Is there a complete gap above band 4 of an orthorhombic lattice with space group Pnma?

An atom in the infinite continuum has H = −∇² + V with

V = −2 sin y sin z + cos x cos z − 1.5 sin 2x sin y.

The coordinates are the phases bᵢ·r of the cell's reciprocal basis, so ∇² = ∂x² + 0.75∂y² + 1.25∂z², with energies in units of ħ²b₁²/2m. Reciprocal vectors G = (h, j, l) have integer entries, and |G|² = h² + 0.75j² + 1.25l². Bound Δ = min E₅(k) − max E₄(k), over the whole Brillouin zone of the primitive cell.

Bounds are rounded outwards (lower ones down, upper ones up), and squared distances are rounded up. Percentages and bounds on Δ come from the printed numbers, unless marked “before rounding” or “by slope”.

Term by term V ≥ −(2×1 + 1×1 + 1.5×1) = −4.5, and subdividing the cell proves V ≥ v = −3.63. Treated as separate oscillators (uncertified), the wells give Δ ≈ 2.3.

well at (in units of π) | per primitive cell | V | curvatures κ | quanta √(2κ) | lowest level
(0.24, 1/2, 0.61) | 4 | −3.63 | 2.53, 2.53, 6.37 | 2.25, 2.25, 3.57 | 0.41

Symmetry and time reversal leave 1/8 of the zone, a polyhedron with corners Γ = (0, 0, 0), Y = (0, 1/2, 0), X = (1/2, 0, 0), Z = (0, 0, 1/2), S = (1/2, 1/2, 0), T = (0, 1/2, 1/2), U = (1/2, 0, 1/2) and R = (1/2, 1/2, 1/2), where |k|² ≤ 3/4. Plane waves up to a cutoff give upper bounds. On the rest H(k) ≥ d(G) = (|G| − |k|max)² − 3.63. If every d exceeds 1.1, subtracting Σ V|G⟩⟨G|V/(d − 1.1) over them (Schur) gives a lower matrix, whose levels below 1.1 are lower bounds at every k. Where a coarse search puts the edges, the two matrices give:

G² up to | waves | least d | E₄ at (0, 0, 1/4) | E₅ at Γ
3 | 29 | (√4 − 0.866)² − 3.63 ≈ −2.3 | ≤ 0.220, no lower bound | ≤ 0.644, no lower bound
6 | 73 | (√6.75 − 0.866)² − 3.63 ≈ −0.6 | ≤ 0.067, no lower bound | ≤ 0.512, no lower bound
10.25 | 145 | (√10.75 − 0.866)² − 3.63 ≈ 2.2 | [−0.113, 0.007] | [0.434, 0.460]
16 | 287 | (√16.75 − 0.866)² − 3.63 ≈ 6.8 | [−0.0106, −0.0087] | [0.45463, 0.45508]
22 | 459 | (√22.25 − 0.866)² − 3.63 ≈ 11.2 | [−0.00959, −0.00938] | [0.45483, 0.45496]

With 459 waves, the symmetry points and corners (not all listed) show that Δ ≤ 0.455 + 0.017 = 0.472:

k | levels for V = 0 | lower bands, roughly | E₄ | E₅
Γ | 0, 3/4 (×2), 1 (×2) | −0.69, −0.40, −0.09 | [−0.017, −0.016] | [0.454, 0.455]
Y | 3/16 (×2), 19/16 (×4) | −0.57, −0.57, −0.05 | [−0.051, −0.050] | [0.817, 0.818]
X | 1/4 (×2), 1 (×4) | −0.49, −0.49, −0.22 | [−0.218, −0.217] | [0.677, 0.678]
Z | 5/16 (×2), 17/16 (×4) | −0.55, −0.55, −0.02 | [−0.019, −0.017] | [0.712, 0.713]
S | 7/16 (×4), 27/16 (×8) | −0.37, −0.37, −0.37 | [−0.375, −0.374] | [0.993, 0.995]

In between, use that H(k) − |k|² is affine in k. Cut the domain into six cells and freeze the four lowest states of each centre. Their top Ritz value is at least E₄ and convex in k, so the corners prove E₄ ≤ 0.412:

corners | top Ritz value there
Γ, Z, T, R | 0.318, 0.109, 0.094, −0.017
Γ, Z, U, R | 0.412, 0.166, −0.165, −0.125
Γ, Y, T, R | 0.270, 0.088, 0.124, 0.011
Γ, Y, S, R | 0.350, 0.128, −0.249, −0.064
Γ, X, U, R | 0.398, −0.079, −0.135, −0.103
Γ, X, S, R | 0.386, −0.103, −0.263, −0.077

For E₅, cut the domain afresh, and in each cell add to the lower matrix a large multiple of the projector on the centre's four lowest states. That has rank four, so the least eigenvalue μ is still at most E₅. For any point c, μ − |k − c|² is concave in k, so its least value at the corners bounds the whole cell. With rounded entries this gives E₅ ≥ 0.229:

corners | μ there | c | squared distance to c | least difference
Γ, Z, T, R | 0.374, 0.620, 0.457, 0.622 | (0.09, 0.21, 0.21) | 0.097, 0.147, 0.177, 0.337 | 0.277
Γ, Z, U, R | 0.429, 0.679, 0.780, 0.602 | (0.19, 0.19, 0.19) | 0.109, 0.184, 0.244, 0.289 | 0.313
Γ, Y, T, R | 0.309, 0.738, 0.446, 0.603 | (0.09, 0.18, 0.18) | 0.073, 0.126, 0.213, 0.373 | 0.230
Γ, Y, S, R | 0.307, 0.714, 0.946, 0.576 | (0.16, 0.16, 0.16) | 0.077, 0.145, 0.235, 0.347 | 0.229
Γ, X, U, R | 0.430, 0.652, 0.771, 0.563 | (0.21, 0.21, 0.21) | 0.133, 0.173, 0.223, 0.253 | 0.297
Γ, X, S, R | 0.372, 0.591, 0.913, 0.554 | (0.19, 0.19, 0.19) | 0.109, 0.169, 0.214, 0.289 | 0.263

Conversely, E₄ ≥ −0.0082 at (0, 0, 5/16), found by the bisection below, and E₅ ≤ 0.45496 at Γ, so Δ ≤ 0.46316. The slack is the distance to that, as a share of its size. Now bisect the worst cell repeatedly, each half keeping its parent's bound if that is better. Here the corner values and distances aren't rounded. For comparison, the last column uses only that √(E + 3.63) has slope at most 1 in k, with at least as many cells.

cells | max E₄ ≤ | min E₅ ≥ | Δ ≥ | slack | time | Δ ≥, by slope
6 + 6 | 0.412 | 0.230 | −0.182 | 139% | 0.9 s | −3.229
8 + 8 | 0.386 | 0.241 | −0.145 | 131% | 1.4 s | −3.131
40 + 40 | 0.090 | 0.447 | 0.357 | 23% | 8.5 s | −1.418
200 + 200 | 0.007 | 0.454 | 0.447 | 3.5% | 46 s | −0.568
800 + 200 | −0.0066 | 0.4548 | 0.4614 | 0.38% | 75 s | −0.149

So 0.4614 ≤ Δ ≤ 0.46316, and the gap is complete. Before rounding, the cutoff's uncertainty in the two levels behind the upper bound makes up 21% of this interval. Discarding the cells whose bounds rule them out puts the minimum within 0.032 of Γ, up to symmetry. The symmetry points and corners alone overestimate Δ by at least 0.454 + 0.016 − 0.4632 = 0.0068. The oscillator estimate is about 5.0 times the gap.

The same proof at other depths gives:

V scaled by | max E₄ | min E₅ | Δ
0.25 | [1.057, 1.089] | [0.761, 0.769] | [−0.328, −0.288]
0.5 | [0.834, 0.845] | [0.735, 0.743] | [−0.110, −0.091]
0.75 | [0.440, 0.456] | [0.582, 0.584] | [0.126, 0.144]
1 | [−0.0082, −0.0066] | [0.4548, 0.45496] | [0.4614, 0.46316]

The gap opens between 0.5 and 0.75 times this depth.